Building the Kantorovich potential of four electrons on 12 sites of a honeycomb lattice

A finite lattice model has four electrons, at most one per site. Along two unit vectors at 60°, the sites are A (4,0), B (2,1), C (4,1), D (5,1), E (0,2), F (2,2), G (3,2), H (0,3), J (1,3), K (3,3), L (4,3), M (2,4):

        A
     B   C D
  E   F G
   H J   K L
        M

The Coulomb pair energy 120/r is rounded to w = 120, 69, 60, 45, 40, 35, 33, 30, 28, 26 at squared distances r² = 1, 3, 4, 7, 9, 12, 13, 16, 19, 21. The mean occupations are ρ = A 0.5, B 0.1, C 0.4, D 0.5, E 0.5, F 0.2, G 0.1, H 0.5, J 0.5, K 0.1, L 0.2, M 0.4. A plan is a mixture of configurations (lists of occupied sites) with these means, and V is the least mean repulsion of any plan. No quantum state with these occupations has less.

The pair energies are
   B   C   D  E   F   G   H   J   K   L   M
A 69 120  69 35  60  69  33  40  45  40  35
B     60  40 69 120  69  60  69  45  35  40
C        120 33  69 120  35  45  69  60  45
D            26  45  69  28  35  60  69  40
E                60  40 120  69  33  26  35
F                   120  69 120  69  45  60
G                        45  69 120  69  69
H                           120  40  30  45
J                                60  40  69
K                                   120 120
L                                        69

Given any potential u on the sites, call a configuration's repulsion minus its sum of u its net energy. If c is the lowest of the 495 net energies, averaging gives V ≥ c + Σ u_i ρ_i. Start from the potential of ρ less the one unit of charge nearest the site (its own first), rounded: u = A 134, B 164, C 173, D 128, E 124, F 178, G 181, H 157, J 169, K 151, L 125, M 132. The lowest is BCHM, with c = 285 − 164 − 173 − 157 − 132 = −341, so V ≥ −341 + 588.2 = 247.2.

If every lowest configuration has at most k electrons in a set S, but ρ(S) > k, raising u on S by δ gains δ(ρ(S) − k), until a fuller configuration ties. Each step scans many sets for an S with a large gain. It lists the configurations that are lowest, then one that ties with them soonest and its present net energy.
1. S = ADEFGJ has ρ = 2.3 but gets none from BCHM. BDGH has 2 there, at 311 − 164 − 128 − 181 − 157 = −319, so δ = 22/2 = 11. Now u = (145, 164, 173, 139, 135, 189, 192, 157, 180, 151, 125, 132), c = −341, V ≥ 272.5.
2. S = ACDFJKM has ρ = 2.6 but gets at most 2 from BCHM, BDGH. CEJK has 3 there, at 309 − 173 − 135 − 180 − 151 = −330, so δ = 11. Now u = (156, 164, 184, 150, 135, 200, 192, 157, 191, 162, 125, 143), c = −363, V ≥ 279.1.
3. S = ACD has ρ = 1.4 but gets 1 from BCHM, CEJK, DFHM. ADFH has 2 there, at 304 − 156 − 150 − 200 − 157 = −359, so δ = 4. Now u = (160, 164, 188, 154, 135, 200, 192, 157, 191, 162, 125, 143), c = −367, V ≥ 280.7.
4. S = AEGLM has ρ = 1.7 but gets 1 from ADFH, BCHM, CEJK, DFHM. ADEJ has 2 there, at 274 − 160 − 154 − 135 − 191 = −366, so δ = 1. Now u = (161, 164, 188, 154, 136, 200, 193, 157, 191, 162, 126, 144), c = −368, V ≥ 281.4.
5. S = ACDGKLM has ρ = 2.2 but gets 2 from ADEJ, ADFH, AEJK, BCHM, CEJK, CEJL, DEFM, DFHM. ADHM has 3 there, at 250 − 161 − 154 − 157 − 144 = −366, so δ = 2. Now u = (163, 164, 190, 156, 136, 200, 195, 157, 191, 164, 128, 146), c = −372, V ≥ 281.8.
6. S = G has ρ = 0.1 but gets none from ADEJ, ADFH, ADHM, AEJK, BCHM, CEJK, CEJL, DEFM, DFHM. DEGJ has 1 there, at 308 − 156 − 136 − 195 − 191 = −370, so δ = 2. Now u = (163, 164, 190, 156, 136, 200, 197, 157, 191, 164, 128, 146), c = −372, V ≥ 282.
7. S = ACFGJM has ρ = 2.1 but gets 2 from ADEJ, ADFH, ADHM, AEJK, BCHM, CEJK, CEJL, DEFM, DEGJ, DFHM. CEFM has 3 there, at 302 − 190 − 136 − 200 − 146 = −370, so δ = 2. Now u = (165, 164, 192, 156, 136, 202, 199, 157, 193, 164, 128, 148), c = −376, V ≥ 282.2.

The lowest configurations can now be mixed into ρ, and such a plan attains the bound:
probability | configuration | repulsion | sum of u
0.2 | ADHM | 69 + 33 + 35 + 28 + 40 + 45 = 250 | 626
0.2 | CEJL | 33 + 45 + 60 + 69 + 26 + 40 = 273 | 649
0.1 | ADEJ | 69 + 35 + 40 + 26 + 35 + 69 = 274 | 650
0.1 | ADFH | 69 + 60 + 33 + 45 + 28 + 69 = 304 | 680
0.1 | AEJK | 35 + 40 + 45 + 69 + 33 + 60 = 282 | 658
0.1 | BCHM | 60 + 60 + 40 + 35 + 45 + 45 = 285 | 661
0.1 | CFHM | 69 + 35 + 45 + 69 + 60 + 45 = 323 | 699
0.1 | DEGJ | 26 + 69 + 35 + 40 + 69 + 69 = 308 | 684
Hence V = 0.2·250 + 0.2·273 + 0.1·274 + 0.1·304 + 0.1·282 + 0.1·285 + 0.1·323 + 0.1·308 = 282.2, which is 136.46 below the mean field, Σ_{i<j} w_ij ρ_i ρ_j = 418.66. Relative to that 136.46, the gap was 26% initially, 2.3% after step 2, 0.59% after step 4 and 0.15% after step 6.

Other starting points would have given:
trial potential | u, rounded | lowest | V ≥ | gap
zero | 0, 0, 0, 0, 0, 0, 0, 0, 0, 0, 0, 0 | ADEM, AELM | 240 | 31%
the Hartree potential Σ_{j≠i} w_ij ρ_j | 189, 236, 245, 183, 184, 269, 278, 217, 229, 249, 186, 179 | BCHK | 199.9 | 60%
the Fermi–Amaldi potential, 3/4 of Σ_{j≠i} w_ij ρ_j | 142, 177, 184, 137, 138, 201, 209, 163, 172, 187, 139, 134 | BCHK | 226.5 | 41%